Barta's bound for the Heisenberg model on a pair of 8-rings joined through a linking site

For 17 spins 1/2, H = Σ Sᵢ·Sⱼ over 18 bonds: the path 1–2–…–8, the path 9–10–…–16, 1–8, 1–17, 9–16, 9–17. Bound the lowest energy E with total Sᶻ = 1/2, and the step from E to the lowest energy with Sᶻ = 3/2.

Bounds are rounded outwards (lower ones down, upper ones up) unless marked “about”. Errors and the step's range come from the printed bounds.

Rotating the sublattice {1,3,5,7,9,11,13,15} by π about z (Marshall) makes every exchange element −1/2, so E ≥ min Hψ/ψ for any ψ > 0 on the 24,310 configurations with 8 spins down. By Lieb–Mattis the ground state has spin (9 − 8)/2 = 1/2, so E is its energy. If a counts antiparallel bonds, ψ = 1 has Hψ/ψ = 4.5 − a. As a is at most 18 and averages 18×2×8×9/(17×16) = 162/17, −13.5 ≤ E ≤ −5.029.

Take ψ = tᵃ with t = 1.4. Exchanging an antiparallel bond's spins adds −½t^(the change in a) to the diagonal energy. The worst configuration at each a:
a | configurations | down spins of the worst | Hψ/ψ
18 | 1 | {1,3,5,7,9,11,13,15} | −4.5 − ½(12t⁻² + 6t⁻³) ≥ −8.655
17 | 2 | {2,4,6,8,9,11,13,15} | −4 − ½(3t⁻¹ + 12t⁻² + 2t⁻³) ≥ −8.498
16 | 45 | {1,3,5,7,9,10,13,15} | −3.5 − ½(t² + 1 + 2t⁻¹ + 9t⁻² + 3t⁻³) ≥ −8.537
15 | 80 | {1,3,5,7,11,13,15,17} | −3 − ½(t³ + 2 + 2t⁻¹ + 10t⁻²) ≥ −8.638
14 | 616 | {1,3,5,7,9,10,13,14} | −2.5 − ½(3t² + t + t⁻¹ + 6t⁻² + 3t⁻³) ≥ −8.575
13 | 1080 | {2,4,6,8,9,10,13,14} | −2 − ½(3t² + 2t + 2t⁻¹ + 6t⁻²) ≥ −8.585
12 | 2418 | {1,2,5,7,9,10,13,14} | −1.5 − ½(4t² + t + 1 + 3t⁻¹ + 3t⁻²) ≥ −8.457
11 | 3688 | {3,5,7,9,10,13,14,17} | −1 − ½(2t³ + 3t² + 2 + 4t⁻²) ≥ −8.705
10 | 4052 | {1,2,5,6,9,10,13,14} | −0.5 − ½(6t² + 2t + 2t⁻¹) ≥ −8.495
9 | 5036 | {2,3,6,7,9,10,13,14} | −½(t³ + 6t² + 2t) ≥ −8.652
8 | 3110 | {2,3,6,7,10,11,14,15} | 0.5 − ½(2t³ + 6t²) ≥ −8.124
7 | 2464 | {1,2,3,8,10,11,14,15} | 1 − ½(2t³ + 5t²) ≥ −6.644
6 | 1056 | {2,3,6,7,10,11,12,13} | 1.5 − ½(2t³ + 4t²) ≥ −5.164
5 | 504 | {1…5,8,10,11} | 2 − ½(2t³ + 3t²) ≥ −3.684
4 | 142 | {2…7,10,11} | 2.5 − ½(2t³ + 2t²) ≥ −2.204
3 | 14 | {1…7,17} | 3 − ½(t³ + t + 1) ≥ 0.428
1 | 2 | {1…8} | 4 − ½(t³) ≥ 2.628
So E ≥ −8.705. Raising t worsens the row a = 11, and lowering it a = 18. Numerically, those values of a hold 6.5% and 5.7% of the true state's weight.

For comparison, H is the sum of the stars of 2 and 3 bonds around {1,3,5,7,9,11,13,15}, with the minima −(2 + 2)/4 and −(3 + 2)/4, so E ≥ −6×1 − 2×1.25 = −8.5.

The eigenvector certifies −7.74865 ≤ E ≤ −7.74864. Barta's and Rayleigh's bounds, each optimized, with parameters counted after symmetry and errors relative to that upper end:
  tᵃ (1 parameter): −8.677 (12%) and −7.359 (5.0%)
  a factor per bond and site (10 parameters): −8.506 (9.8%) and −7.406 (4.4%)
  + pairs at distance 2 (17 parameters, 0.2 s): −8.390 (8.3%) and −7.559 (2.4%)
  + all pairs (35 parameters, 0.5 s): −7.951 (2.6%) and −7.730 (0.24%)
Rayleigh's best t is about 1.688, and at its unrounded value Barta's bound is about −12.9.

With 7 spins down, such functions give [−7.438, −7.175]. So by them alone the step lies between −7.438 + 7.73 = 0.292 and −7.175 + 7.951 = 0.776. That sector's eigenvector certifies [−7.19851, −7.19850], and the two eigenvectors narrow the difference to [0.55013, 0.55015].